Bounds on the spin states of a tetrahedral d⁶ complex

The cluster has eight orbitals and 12 electrons, with model parameters in eV:
- ion A: orbitals xz, yz, xy, z² and x²−y² at ε = −23.2, with xz, yz and xy raised by 1; U = 6, J = 0.8
- ligand L: orbitals xz, yz and xy at ε = 0; no interaction
Each atom has Σ εᵢnᵢ + U Σ nᵢ↑nᵢ↓, plus Kanamori's (U − 5J/2)nᵢnⱼ − 2J Sᵢ·Sⱼ + J(c†ᵢ↑c†ᵢ↓cⱼ↓cⱼ↑ + h.c.) for each pair of its orbitals. The hopping −t Σσ (c†ᵢσ cⱼσ + h.c.) has t = 1.5 for A(xz)–L(xz), A(yz)–L(yz) and A(xy)–L(xy). Ligand orbitals are named after the d orbitals whose symmetry they share.

E(S) is this finite model's lowest energy with total spin S, measured from −76.6 eV, the rounded minimum without hopping. Which spin is lowest, and how much of the Hilbert space does a proof need?

Bounds are rounded outwards (lower ones down, upper ones up, after a tiny safety margin that can shift even round values). Unless stated otherwise, differences and percentages come from the printed numbers, and those marked ≤ are rounded up.

Write n(s) for an atom with n electrons and spin s. The atomic multiplets used below are
- A: 6(2) at −76.6; 6(1) at −74 and −70.4; 6(0) at −72.4, −71.128 and −68.8; 7(3/2) at −72.6 and −71.6; 7(1/2) at −70.2, −69.487 and −65.713; 8(1) at −64; 8(0) at −62.4
- L: 0 for any filling

Sort the states of spin S into classes by the multiplet on each atom. If a state's parts have lengths xₖ, then ⟨H⟩ ≥ Σ fₖxₖ² − 2Σ τₖₗxₖxₗ, where fₖ is class k's atomic energy and τₖₗ, for l < k, is the norm of the hopping between two classes. So this comparison matrix's lowest eigenvalue bounds E(S) from below. H also conserves the parity of the electron count in each of {A(xz), L(xz)}, {A(yz), L(yz)}, {A(xy), L(xy)}, A(z²) and A(x²−y²), so each parity sector can have its own matrix, and E(S) is at least the least of their bounds. Numerically a lowest state lies in (even, even, even, even, even) for S = 0, (odd, odd, even, even, even) for S = 1 and (odd, odd, odd, even, odd) for S = 2. There the matrix has 18 classes for S = 0, 17 classes for S = 1 and four classes for S = 2, of which the table lists the main ones.

class | A L | f | τ to earlier rows, S = 0 | τ to earlier rows, S = 1 | τ to earlier rows, S = 2 | x² at the bound, S = 2 | true weight
1 | 6(2) 6(0) | 0 | no such state | no such state | – | 0.816 | 0.816
2 | 6(1) 6(0) | 2.6 | no such state | – | no such state | – | –
3 | 7(3/2) 5(1/2) | 4 | no such state | 1.63 to 2 | no such state | – | –
4 | 6(0) 6(0) | 4.2 | – | no such state | no such state | – | –
5 | 7(3/2) 5(1/2) | 5 | no such state | no such state | 2.60 to 1 | 0.176 | 0.176
6 | 6(0) 6(0) | 5.472 | – | no such state | no such state | – | –
7 | 6(1) 6(0) | 6.2 | no such state | 0.577 to 3 | no such state | – | –
8 | 7(1/2) 5(1/2) | 6.4 | 2.45 to 4 | 1.83 to 2, 0.645 to 7 | no such state | – | –
9 | 7(1/2) 5(1/2) | 7.113 | 1.58 to 4, 2.65 to 6 | 1.58 to 2, 0.532 to 7 | no such state | – | –
10 | 6(0) 6(0) | 7.8 | 0.866 to 8, 0.532 to 9 | no such state | no such state | – | –
11 | 7(1/2) 5(1/2) | 10.887 | 0.0671 to 4, 0.161 to 6, 1.99 to 10 | 0.0671 to 2, 1.99 to 7 | no such state | – | –
12 | 8(1) 4(0) | 12.6 | no such state | 2.45 to 3, 1.50 to 8, 1.14 to 9, 0.630 to 11 | no such state | – | –
13 | 8(1) 4(1) | 12.6 | 2.25 to 8, 2.27 to 9, 1.26 to 11 | 1.22 to 3, 1.84 to 8, 0.928 to 9, 0.514 to 11 | no such state | – | –
14 | 8(0) 4(0) | 14.2 | 2.49 to 8, 1.69 to 9, 0.939 to 11 | no such state | no such state | – | –
the rest | … | … | … | … | … | 0.008 | 0.008

With their entries unrounded, the whole matrices' lowest eigenvalues are at least 1.1351, 0.1768 and −1.2077. Next, keep all states below a cut in f. Alone they give an upper bound. Keeping their coupling to the rest, whose own block is replaced by floors from its comparison matrix, gives a lower bound. For S = 2 the cuts keep 2, 5, 26, 35 and 65 of 70 states. The last row is a verified diagonalization, and the others took 1.0 s in all.

method | E(0) | E(1) | E(2)
classes by charge alone | ≥ 1.616 | ≥ −0.253 | ≥ −1.418
classes by multiplet | ≥ 1.135 | ≥ 0.106 | ≥ −1.208
classes by multiplet and parity | ≥ 1.135 | ≥ 0.176 | ≥ −1.208
cut at 1 eV | ≥ 1.135 | ≥ 0.176 | [−1.208, 0.001]
cut at 3 eV | ≥ 1.135 | [0.176, 2.601] | [−1.208, 0.001]
cut at 6 eV | [1.135, 4.201] | [0.176, 1.524] | [−1.208, −1.105]
cut at 10 eV | [1.529, 2.230] | [0.301, 0.766] | [−1.208, −1.105]
cut at 16 eV | [1.782, 1.822] | [0.393, 0.420] | [−1.208, −1.205]
all states | [1.7973, 1.7974] | [0.4026, 0.4027] | [−1.2077, −1.2076]

For S = 2 the multiplet bound in the sector shown is tight to 10⁻⁶ eV before rounding. Finer classes needn't help: for S = 0, splitting the charge classes by multiplet lowers the bound. The ground state is a quintet, and the triplet is 1610.2 to 1610.4 meV higher. Given its upper bound, the rows down to classes by charge alone already exclude the other spins shown.

With every hopping scaled, the bound by multiplet and parity and a numerical eigenvector give these brackets.

factor | E(0) | E(1) | E(2) | width/|E(2)|
0.25 | [3.976, 3.987] | [2.4009, 2.4036] | [−0.08367, −0.08366] | ≤0.02%
0.5 | [3.327, 3.438] | [1.874, 1.904] | [−0.32676, −0.32675] | ≤0.01%
1.5 | [−1.646, −0.225] | [−2.091, −1.490] | [−2.46511, −2.46510] | ≤0.01%
2 | [−4.700, −2.472] | [−4.716, −3.629] | [−3.96701, −3.96700] | ≤0.01%